The Neumann gap of a polyomino of 18 squares

· · · · · · A · · ·
· · · · · · B · · ·
· · · · · · C D · ·
· · · · E F G H I ·
· · J K L · M · N O
P Q R · · · · · · ·

With ∂ψ/∂n = 0 on the boundary of these 18 unit squares, the continuum −∇² has λ₁ = 0. Bound λ₂. Does the Payne–Weinberger bound for convex regions survive?

Bounds are rounded outwards (lower ones down, upper ones up). Widths and ratios come from the printed bounds.

Let m be the mean of ψ on a square. Over adjacent pairs, Σ(m − m′)² ≤ ∫|∇ψ|², and the variance within the squares is at most ∫|∇ψ|²/π². Adding the variances between and within them gives 1/λ₂ ≤ 1/a + 1/π², where a is the gap of the squares' graph Laplacian.

Dropping DH leaves a tree. Join every pair of squares by its path. By Cauchy–Schwarz, 18/a is at most the largest total length of the paths through one link.

link | smaller side | sizes | each side's summed distances to it | total length
FG | EFJKLPQR | 8, 10 | 28, 19 | 8×10 + 10×28 + 8×19 = 512
EF | EJKLPQR | 7, 11 | 21, 29 | 7×11 + 11×21 + 7×29 = 511
EL | JKLPQR | 6, 12 | 15, 40 | 6×12 + 12×15 + 6×40 = 492
KL | JKPQR | 5, 13 | 10, 52 | 5×13 + 13×10 + 5×52 = 455
JK | JPQR | 4, 14 | 6, 65 | 4×14 + 14×6 + 4×65 = 400
JR | PQR | 3, 15 | 3, 79 | 3×15 + 15×3 + 3×79 = 327
GH | HINO | 4, 14 | 6, 45 | 4×14 + 14×6 + 4×45 = 320
CG | ABCD | 4, 14 | 4, 47 | 4×14 + 14×4 + 4×47 = 300
HI | INO | 3, 15 | 3, 59 | 3×15 + 15×3 + 3×59 = 267
QR | PQ | 2, 16 | 1, 94 | 2×16 + 16×1 + 2×94 = 236
IN | NO | 2, 16 | 1, 74 | 2×16 + 16×1 + 2×74 = 196
BC | AB | 2, 16 | 1, 62 | 2×16 + 16×1 + 2×62 = 172
PQ | P | 1, 17 | 0, 110 | 17 + 110 = 127
NO | O | 1, 17 | 0, 90 | 17 + 90 = 107
AB | A | 1, 17 | 0, 78 | 17 + 78 = 95
CD | D | 1, 17 | 0, 64 | 17 + 64 = 81
GM | M | 1, 17 | 0, 54 | 17 + 54 = 71

So a ≥ 9/256 and λ₂ ≥ 0.0350. The full Laplacian has the diagonal (1, 2, 3, 2, 2, 2, 4, 3, 2, 2, 2, 2, 1, 2, 1, 1, 2, 2). With 0.0492 taken off it, the pivots are 0.951, 0.899, 1.84, 1.41, 1.95, 1.44, 2.50, 1.47, 1.27, 1.95, 1.44, 0.469, 0.090, −0.258, 4.83, 0.951, 0.899, 0.00033. Only N's is negative, so a > 0.0492 and λ₂ ≥ 0.0489. From above, try a bilinear ψ with these corner values:

  ·   ·   ·   ·   ·   · −11 −11   ·   ·   ·
  ·   ·   ·   ·   ·   · −11 −11   ·   ·   ·
  ·   ·   ·   ·   ·   · −10 −10 −10   ·   ·
  ·   ·   ·   ·   4   1  −6  −9 −11 −12   ·
  ·   ·  17  15   8   3  −5  −8 −12 −13 −14
 23  22  19  16  10   8  −7  −6 −13 −13 −14
 23  22  20  19   ·   ·   ·   ·   ·   ·   ·

Summed from A to R, ∫|∇ψ|² = (0 + 6 + 60 + 10 + 154 + 352 + 60 + 58 + 12 + 52 + 268 + 156 + 22 + 4 + 6 + 6 + 40 + 52)/6 = 659/3, ∫ψ² = (4356 + 3972 + 2784 + 3604 + 652 + 286 + 1794 + 3628 + 5190 + 10126 + 5536 + 1968 + 1528 + 5854 + 6564 + 18228 + 15520 + 12346)/36 = 25984/9 and ∫ψ = −7/4. Without its mean, ψ gives λ₂ ≤ 0.0761. On triangles of diameter h, Crouzeix–Raviart elements with Liu's correction, and conforming linear ones, give these lower and upper bounds:

h | edges | lower | upper | width/upper | time
1 | 126 | 0.0570 | 0.0766 | 26% | 7 ms
1/2 | 468 | 0.0616 | 0.0694 | 11% | 20 ms
1/4 | 1800 | 0.0636 | 0.0668 | 4.8% | 30 ms
1/8 | 7056 | 0.0645 | 0.0658 | 2.0% | 0.3 s (also bounding λ₃ to λ₆)

The farthest corners are 10 apart across and 2 in height. For a convex region, Payne and Weinberger would give λ₂ ≥ π²/104 = 0.0949. Here that is false: it is 1.44 times the upper bound 0.0658, and the bilinear trial state already refutes it.